Foreseeing from small pieces where a 2-RDM bound needs help: 8 electrons in 7 orbitals of cyanamide with its N1–C–N3 angle at 180°

Cyanamide (CH₂N₂, SMILES NC#N, with its heavy atoms numbered from the left), with its N1–C–N3 angle set to 180°. Its heavy atoms lie in the xy plane. Bond lengths in Å: N1–C 1.32; C–N3 1.15. We keep 8 electrons in 7 localized RHF/6-31G orbitals, and freeze the other 14. Filled in the mean field: 1 = σ(N1–C), 2 = p(N1), 3 = π(C–N3), 4 = πz(C–N3). Empty: 5 = π*(C–N3), 6 = πz*(C–N3), 7 = σ*(N1–C).

H = Σ h_pq E_pq + ½ Σ (pq|rs)(E_pq E_rs − δ_qr E_ps), where E_pq = a_p†a_q + b_p†b_q, and a and b annihilate up and down electrons. Our bounds are for this finite model, defined by these rounded integrals, with h_pq = h_qp, (pq|rs) = (qp|rs) = (rs|pq) and all others zero. Repulsion integrals under 10 were replaced by their mean field. All energies are in millihartree.
h11 = −4343, h22 = −3259, h33 = −3202, h44 = −3241, h55 = −2978, h66 = −2952, h77 = −3120, h12 = −78, h13 = −3, h15 = −10, h17 = 20, h23 = −159, h25 = −18, h27 = −86, h35 = −251, h46 = −238, h57 = −8
(11|11) = 785, (11|22) = 546, (11|33) = 363, (11|44) = 385, (11|55) = 450, (11|66) = 420, (11|77) = 732, (22|22) = 648, (22|33) = 261, (22|44) = 269, (22|55) = 335, (22|66) = 291, (22|77) = 552, (33|33) = 536, (33|44) = 483, (33|55) = 513, (33|66) = 497, (33|77) = 372, (44|44) = 519, (44|55) = 476, (44|66) = 529, (44|77) = 394, (55|55) = 535, (55|66) = 503, (55|77) = 461, (66|66) = 563, (66|77) = 429, (77|77) = 734
(12|12) = 50, (13|13) = 14, (14|14) = 19, (15|15) = 26, (16|16) = 26, (17|17) = 171, (25|25) = 48, (27|27) = 30, (34|34) = 21, (35|35) = 148, (36|36) = 16, (37|37) = 14, (45|45) = 15, (46|46) = 159, (47|47) = 17, (56|56) = 21, (57|57) = 35, (67|67) = 29
(11|17) = 34, (11|23) = 37, (11|25) = −28, (11|27) = 20, (11|35) = 117, (11|46) = 124, (22|12) = 30, (22|17) = 120, (22|23) = 14, (22|25) = −103, (22|27) = 13, (22|35) = 62, (22|46) = 61, (33|17) = −72, (33|25) = 61, (33|27) = 11, (33|35) = −49, (33|46) = −44, (44|17) = −77, (44|25) = 50, (44|27) = 11, (44|35) = −20, (44|46) = −23, (55|17) = −72, (55|25) = 45, (55|27) = 13, (66|17) = −81, (66|25) = 50, (66|27) = 12, (66|35) = −26, (66|46) = −28, (77|17) = 37, (77|23) = 33, (77|25) = −36, (77|27) = 15, (77|35) = 116, (77|46) = 122
(12|13) = 16, (12|15) = 10, (12|17) = 10, (12|25) = −10, (12|27) = 25, (12|37) = −11, (12|57) = −28, (13|15) = 18, (13|37) = −13, (13|57) = −21, (14|16) = 21, (14|47) = −17, (14|67) = −23, (15|27) = −11, (15|37) = −17, (15|57) = −25, (16|47) = −20, (16|67) = −26, (17|25) = −63, (17|35) = −31, (17|46) = −33, (23|35) = 35, (23|46) = 29, (25|35) = −10, (25|46) = −11, (34|56) = 19, (35|46) = 123, (36|45) = 15, (37|57) = 20, (47|67) = 21

We want to raise a lower bound on the energy E of the lowest singlet. In a large molecule, trying every condition would be too slow. Can small pieces of it, as in the method of increments, tell us which to add? The variational 2-RDM (two-electron reduced density matrix) lower bound, or bootstrap, is a semidefinite program. Its unknowns are the one- and two-body moments (expectation values), and it minimizes ⟨H⟩ under conditions that the true state meets. The moments that it finds, the minimizer, need not be those of any state. They can be taken real, and averaged over spin rotations and the changes of orbitals' signs that leave H unchanged. We start with the sum rules ⟨N⟩ = 8, ⟨E_pq N⟩ = 8⟨E_pq⟩ and ⟨S²⟩ = 0, and with ⟨O†O⟩ ≥ 0 for every O that removes two electrons (the P condition), adds two (Q) or moves one (G). At each step we try several further conditions, and keep the cheapest that gains at least three quarters as much as the best.

For orbital 1, say, α1 = a1†a1, β1 = b1†b1, α1′ = 1 − α1, n1 = E11, m1 = 2 − n1, S1 is its spin, and z1 and d1 project on zero and double occupation. A configuration lists the number of electrons in each orbital. The upper bound comes from a trial state, here the lowest singlet eigenvector, at −16681.216. Its main configurations, with their weights rounded down, are 2222000 93.1%, 2211110 2.1%, 2220020 1.7%, 2202200 1.4%, 0222002 0.39%, 1122101 0.30%. Numbers are computed in floating point unless they are called proved. Proved bounds are rounded outwards. Unproved energies and gains can be off by 1 in their last digit, as we round them so that they add up. Working uses the printed numbers, an expectation value given without working uses the unrounded moments, and a 0 may be a small number rounded.

We group each empty orbital with the filled one with which it has the largest exchange integral (pq|pq), which gives {1,7}, {2}, {3,5} and {4,6}. A piece is a few of these groups, with the other orbitals frozen at their mean-field occupations. P, Q and G are exact for two electrons or two holes, so the error starts with pairs of groups. We compare them with the lowest singlet of each such piece that has two to four empty orbitals.
piece | filled orbitals | largest integral that excites both | gap
{1,3,5,7} | σ(N1–C) and π(C–N3) | (17|35) = −31 | 1.379
{1,4,6,7} | σ(N1–C) and πz(C–N3) | (17|46) = −33 | 1.454
{3,4,5,6} | π(C–N3) and πz(C–N3) | (35|46) = 123 | 2.276
If these errors simply added, the whole bound's would be 5.109.

Step 1. P, Q and G give −16689.440, which leaves a gap of 8.224. We show a few of the moments, rounded, in units of 10⁻⁴. We mostly pick ones that differ a lot from the trial state's, or that a test below depends on.
moment | meaning | trial state | minimizer
z4 | πz(C–N3) empty | 191 | 208
m1n6 | holes in σ(N1–C) times electrons in πz*(C–N3) | 23 | 190
m1n7 | holes in σ(N1–C) times electrons in σ*(N1–C) | 218 | 300
m2n7 | holes in p(N1) times electrons in σ*(N1–C) | 44 | 89
m4n6 | holes in πz(C–N3) times electrons in πz*(C–N3) | 985 | 1131
n6n7 | electrons in πz*(C–N3) times electrons in σ*(N1–C) | 20 | 144
E53E64 | electrons from π(C–N3) to π*(C–N3) and from πz(C–N3) to πz*(C–N3) | −2782 | −3076
Against the trial state, the minimizer changes the terms of H that move no electrons by +11.42. Among the others, it saves most on moving two electrons from π(C–N3) and πz(C–N3) to π*(C–N3) and πz*(C–N3) (−6.87), then a pair from σ(N1–C) to σ*(N1–C) (−2.66), then a pair from π(C–N3) to π*(C–N3) (−2.21).
With K = n5 + n6 + n7 electrons excited, ⟨K(K − 1)⟩/⟨K⟩ would be 1 for double excitations alone. It is 1.11 in the trial state and 1.52 in the minimizer, whose excitations come in larger bunches.

To find the numbered tests, we scan thousands of simple inequalities at the minimizer, and pick a few that it breaks, favouring short ones with a large estimated gain.

(1) X = n6 − m4, the electrons in πz(C–N3) and πz*(C–N3) less 2, takes integer values, so X² ≥ X.
⟨X⟩ = ⟨n6 − m4⟩ = 714 − 673 = 41
⟨X²⟩ = ⟨m4 + n6 + 2 z4 + 2 d6 − 2 m4n6⟩ = 673 + 714 + 2(208) + 2(240) − 2(1131) = 21
⟨½X(X − 1)⟩ = ½(21) − ½(41) = −10, which is impossible. The trial state gives 13.2.

(2) X = α1′ + α2′ − α7 takes integer values, so X(X − 1) ≥ 0.
⟨½X(X − 1)⟩ = ⟨α7 + α1′α2′ − α1′α7 − α2′α7⟩ = 86 + 8 − 82 − 19 = −7, which is impossible. The trial state gives 5.1.

Erdahl's T1 condition is ⟨O†O + OO†⟩ ≥ 0 for any sum O of products of three annihilators. The three-body terms cancel. T2 is like T1, but for products of a creator followed by two annihilators. Braces limit O to some orbitals. Doublet or quartet limits O to that spin. We can ask that a few orbitals have a positive reduced density matrix, with only the electron numbers and spins that the other orbitals can complete. Its higher moments are new unknowns, shared with any other condition on those orbitals.
A condition's cost is its number of Lagrange multipliers: one for an equation or inequality, and r(r + 1)/2 for each spin block with r rows, which makes 3724 for P, Q and G. Its gain is the rise in the bound when we add it and solve again. Its gain in its piece is defined in the same way, for the piece made of its own orbitals, with the conditions kept so far that lie there.
condition | cost | gain in its piece | gain
T1 on {1,3,5,7} | 220 | 1.363 | 0.306
T1 on {1,4,6,7} | 220 | 1.437 | 1.230
quartet T2 on {1,4,6,7} | 300 | 1.437 | 1.731
quartet T2 on {3,4,5,6} | 300 | 0.612 | 0.432
density matrix of {1,3,5,7} | 902 | 1.379 | 1.389
density matrix of {3,4,5,6} | 902 | 2.276 | 2.049
We keep quartet T2 on {1,4,6,7}, and the gap falls to 6.493.

Step 2. The unit is now 10⁻⁵.
moment | meaning | trial state | minimizer
m1n7 | holes in σ(N1–C) times electrons in σ*(N1–C) | 2183 | 2666
m2n6 | holes in p(N1) times electrons in πz*(C–N3) | 118 | 1044
m2n7 | holes in p(N1) times electrons in σ*(N1–C) | 437 | 855
S2·S6 | spin correlation of p(N1) and πz*(C–N3) | 7 | −275
E53E64 | electrons from π(C–N3) to π*(C–N3) and from πz(C–N3) to πz*(C–N3) | −27823 | −30431
⟨K(K − 1)⟩/⟨K⟩ is 1.43, against 1.11 in the trial state.

The negative eigenvalues of the whole T1 matrix, over spin orbitals, add up to −8913 in those units, with most weight on products of the orbitals 346 (9%), 355 (6%), 127 (5%) and 466 (5%). Those of T2 add up to −51048, led by 5†46 (3%), 4†35 (2%), 3†35 (2%) and 6†35 (2%).

(3) X = α1′ + β1′ + β2′ − α7 − β7 takes integer values, so X(X − 1) ≥ 0.
⟨½X(X − 1)⟩ = ⟨α7 + β7 + α1′β1′ + α1′β2′ + β1′β2′ − α1′α7 − β1′α7 − α1′β7 − β1′β7 − β2′α7 − β2′β7 + α7β7⟩ = 813 + 813 + 556 + 178 + 58 − 727 − 606 − 606 − 727 − 248 − 179 + 580 = −95, which is impossible. The trial state gives 63.

(4) This tests the amplitude for moving a pair from σ(N1–C) to p(N1) with the T1 operators u = a1b1a7 and v = a2b2a7, writing (u,v) for ⟨u†v + vu†⟩.
(u,u) = ⟨α1β1α7 + α1′β1′α7′⟩ = ⟨α7 + α1′β1′ − α1′α7 − β1′α7⟩ = 813 + 556 − 727 − 606 = 36
(v,v) = ⟨α2β2α7 + α2′β2′α7′⟩ = ⟨α7 + α2′β2′ − α2′α7 − β2′α7⟩ = 813 + 263 − 179 − 248 = 649
(u,v) = ⟨a2†b2†b1a1⟩ = 263
For O = 3u − v, (O,O) = 9(36) + 649 − 6(263) = −605, which is impossible. The trial state gives 278.

T2′ extends T2 by letting each of its two squares add its own single annihilators, on any of the same orbitals, to O.
condition | cost | gain in its piece | gain
T1 on {1,4,6,7} | 220 | 0.000 | 0.159
T1 on {2,3,4,5,6} | 875 | 0.780 | 0.919
density matrix of {1,3,5,7} | 902 | 1.379 | 0.917
density matrix of {3,4,5,6} | 902 | 2.276 | 1.692
quartet T2 on {2,3,4,5,6} | 1275 | 0.802 | 0.816
T2′ on {1,3,5,7} | 2928 | 1.379 | 0.621
T2′ on {3,4,5,6} | 2928 | 1.640 | 0.912
The last addition has cut the gain of T1 on {1,4,6,7} from 1.230 to 0.159. We keep the density matrix of {3,4,5,6}, and the gap falls to 4.801.

Step 3. The unit is now 10⁻⁴.
moment | meaning | trial state | minimizer
m1n7 | holes in σ(N1–C) times electrons in σ*(N1–C) | 218 | 264
m3n7 | holes in π(C–N3) times electrons in σ*(N1–C) | 15 | 91
n6n7 | electrons in πz*(C–N3) times electrons in σ*(N1–C) | 20 | 92
E41² | a pair from σ(N1–C) to πz(C–N3) | 34 | 74
E53E64 | electrons from π(C–N3) to π*(C–N3) and from πz(C–N3) to πz*(C–N3) | −2782 | −2940
⟨K(K − 1)⟩/⟨K⟩ is 1.28, against 1.11 in the trial state.

(5) This tests the amplitude for moving a pair from σ(N1–C) to p(N1) with the T1 operators u = a1b1a7, v = a2b2a7 and w = a4b4a7.
(u,u) = ⟨α1β1α7 + α1′β1′α7′⟩ = ⟨α7 + α1′β1′ − α1′α7 − β1′α7⟩ = 85 + 52 − 73 − 59 = 5
(v,v) = ⟨α2β2α7 + α2′β2′α7′⟩ = ⟨α7 + α2′β2′ − α2′α7 − β2′α7⟩ = 85 + 22 − 18 − 24 = 65
(w,w) = ⟨α4β4α7 + α4′β4′α7′⟩ = ⟨α7 + α4′β4′ − α4′α7 − β4′α7⟩ = 85 + 195 − 16 − 15 = 249
(u,v) = ⟨a2†b2†b1a1⟩ = 23
(u,w) = ⟨a4†b4†b1a1⟩ = 37
(v,w) = ⟨a4†b4†b2a2⟩ = −4
For O = 7u − 2v − w, (O,O) = 49(5) + 4(65) + 249 − 28(23) − 14(37) + 4(−4) = −424, which is impossible. The trial state gives 155.

From here on, if no candidate gains much, we also try T2′ on one or two pieces of three groups, which we pick by an estimate on the whole molecule.
condition | cost | gain in its piece | gain
quartet T2 on {1,3,5,7} | 300 | 1.363 | 0.312
quartet T2 on {3,4,5,6} | 300 | 0.000 | 0.000
T1 on {1,2,3,5,7} | 875 | 1.228 | 0.919
T1 on {2,3,4,5,6} | 875 | 0.035 | 0.258
density matrix of {1,4,6,7} | 902 | 0.016 | 0.771
quartet T2 on {1,2,4,6,7} | 1275 | 0.037 | 0.131
We keep T1 on {1,2,3,5,7}, and the gap falls to 3.882.

Step 4.
moment | meaning | trial state | minimizer
m4n7 | holes in πz(C–N3) times electrons in σ*(N1–C) | 21 | 81
n5n7 | electrons in π*(C–N3) times electrons in σ*(N1–C) | 48 | 104
n6n7 | electrons in πz*(C–N3) times electrons in σ*(N1–C) | 20 | 68
E51E72 | electrons from σ(N1–C) to π*(C–N3) and from p(N1) to σ*(N1–C) | −333 | −226
E53E64 | electrons from π(C–N3) to π*(C–N3) and from πz(C–N3) to πz*(C–N3) | −2782 | −2942
Against the trial state, the minimizer changes the terms of H that move no electrons by +6.48. Among the others, it saves most on moving two electrons from π(C–N3) and πz(C–N3) to π*(C–N3) and πz*(C–N3) (−3.93).

The negative eigenvalues of T1 add up to −303, led by 346 (7%), 456 (7%), 146 (7%) and 157 (6%). Those of T2 add up to −1446, led by 6†46 (3%), 4†46 (3%), 5†46 (3%) and 7†46 (3%).

condition | cost | gain in its piece | gain
T1 on {3,4,5,6} | 220 | 0.000 | 0.000
density matrix of {1,3,5,7} | 902 | 1.379 | 0.296
density matrix of {1,4,6,7} | 902 | 0.016 | 0.601
quartet T2 on {2,3,4,5,6} | 1275 | 0.073 | 0.034
T2′ on {1,4,6,7} | 2928 | 0.016 | 0.232
T2′ on {1,2,4,6,7} | 10455 | 0.059 | 0.541
We keep the density matrix of {1,4,6,7}, and the gap falls to 3.281.

Step 5. The unit is now 10⁻⁵.
moment | meaning | trial state | minimizer
m1n7 | holes in σ(N1–C) times electrons in σ*(N1–C) | 2183 | 2382
m2n7 | holes in p(N1) times electrons in σ*(N1–C) | 437 | 636
m4n7 | holes in πz(C–N3) times electrons in σ*(N1–C) | 209 | 705
n5n7 | electrons in π*(C–N3) times electrons in σ*(N1–C) | 475 | 950
E53E64 | electrons from π(C–N3) to π*(C–N3) and from πz(C–N3) to πz*(C–N3) | −27823 | −29433

(6) This tests the amplitude for moving two electrons from π(C–N3) and π*(C–N3) to πz(C–N3) and πz*(C–N3) with the T1 operators u = a1a2a7, v = a2a3a5 and w = a2a4a6.
(u,u) = ⟨α1α2α7 + α1′α2′α7′⟩ = ⟨α7 + α1′α2′ − α1′α7 − α2′α7⟩ = 784 + 60 − 674 − 133 = 37
(v,v) = ⟨α2α3α5 + α2′α3′α5′⟩ = ⟨α5 + α2′α3′ − α2′α5 − α3′α5⟩ = 3318 + 3 − 430 − 2816 = 75
(w,w) = ⟨α2α4α6 + α2′α4′α6′⟩ = ⟨α6 + α2′α4′ − α2′α6 − α4′α6⟩ = 3294 + 101 − 46 − 3099 = 250
(u,v) = ⟨−a1†a7†a5a3⟩ = −35
(u,w) = ⟨−a1†a7†a6a4⟩ = −52
(v,w) = ⟨a4†a6†a5a3⟩ = −93
For O = 4u + 3v + 2w, (O,O) = 16(37) + 9(75) + 4(250) + 24(−35) + 16(−52) + 12(−93) = −521, which is impossible. The trial state gives 598.

condition | cost | gain in its piece | gain
T1 on {1,3,5,7} | 220 | 1.363 | 0.000
T1 on {1,4,6,7} | 220 | 0.000 | 0.000
T1 on {1,2,4,6,7} | 875 | 0.002 | 0.034
T2′ on {1,2,3,5,7} | 10455 | 0.209 | 0.720
T2′ on {1,2,4,6,7} | 10455 | 0.007 | 0.104
T2′ on {2,3,4,5,6} | 10455 | 0.342 | 0.441
T2′ on {1,3,4,5,6,7} | 30201 | 1.760 | 0.772
We keep T2′ on {1,2,3,5,7}, and the gap falls to 2.561.

Step 6. The unit is now 10⁻⁴.
moment | meaning | trial state | minimizer
m1n6 | holes in σ(N1–C) times electrons in πz*(C–N3) | 23 | 61
m4n7 | holes in πz(C–N3) times electrons in σ*(N1–C) | 21 | 62
n6n7 | electrons in πz*(C–N3) times electrons in σ*(N1–C) | 20 | 63
E64² | a pair from πz(C–N3) to πz*(C–N3) | −2648 | −2694
E53E64 | electrons from π(C–N3) to π*(C–N3) and from πz(C–N3) to πz*(C–N3) | −2782 | −2924

The negative eigenvalues of T1 add up to −138, led by 456 (10%), 346 (7%), 157 (7%) and 167 (7%). Those of T2 add up to −668, led by 6†46 (5%), 4†46 (5%), 4†36 (3%) and 5†46 (3%).

condition | cost | gain in its piece | gain
quartet T2 on {1,3,5,7} | 300 | 1.363 | 0.000
T1 on {1,2,4,6,7} | 875 | 0.002 | 0.021
T1 on {1,3,4,5,6,7} | 2695 | 1.281 | 0.092
T2′ on {1,4,6,7} | 2928 | 0.000 | 0.000
T2′ on {3,4,5,6} | 2928 | 0.000 | 0.000
T2′ on {2,3,4,5,6} | 10455 | 0.342 | 0.383
T2′ on {1,3,4,5,6,7} | 30201 | 1.760 | 0.385
We keep T2′ on {2,3,4,5,6}, and the gap falls to 2.178.

At four of the six steps, a condition with the largest gain in its piece also gained most in the whole. These six additions cost 23889. Leaving out each addition in turn would lose 0.000, 0.268, 0.005, 0.823, 0.662 and 0.383. So quartet T2 on {1,4,6,7} could now be dropped. For comparison, P, Q and G would leave 3.269 with all of T1 at a cost of 6958, or 0.848 with all of T2′ at a cost of 74781.

For the conditions that we kept, the Lagrange multipliers write H as a constant plus terms with nonnegative expectation values (a sum-of-squares certificate, too long to print). Rounding them and the trial state, checking in exact arithmetic and rounding the result outwards proves −16683.395 ≤ E ≤ −16681.215.
Evaluating the certificate in the trial state shows where the remaining gap is, rounded so as to add up: 0.027 in P, 0.127 in Q, 0.780 in G, 0.184 in the density matrix of {3,4,5,6}, 0.032 in T1 on {1,2,3,5,7}, 0.288 in the density matrix of {1,4,6,7}, 0.360 in T2′ on {1,2,3,5,7} and 0.380 in T2′ on {2,3,4,5,6}. The other condition has under 0.001.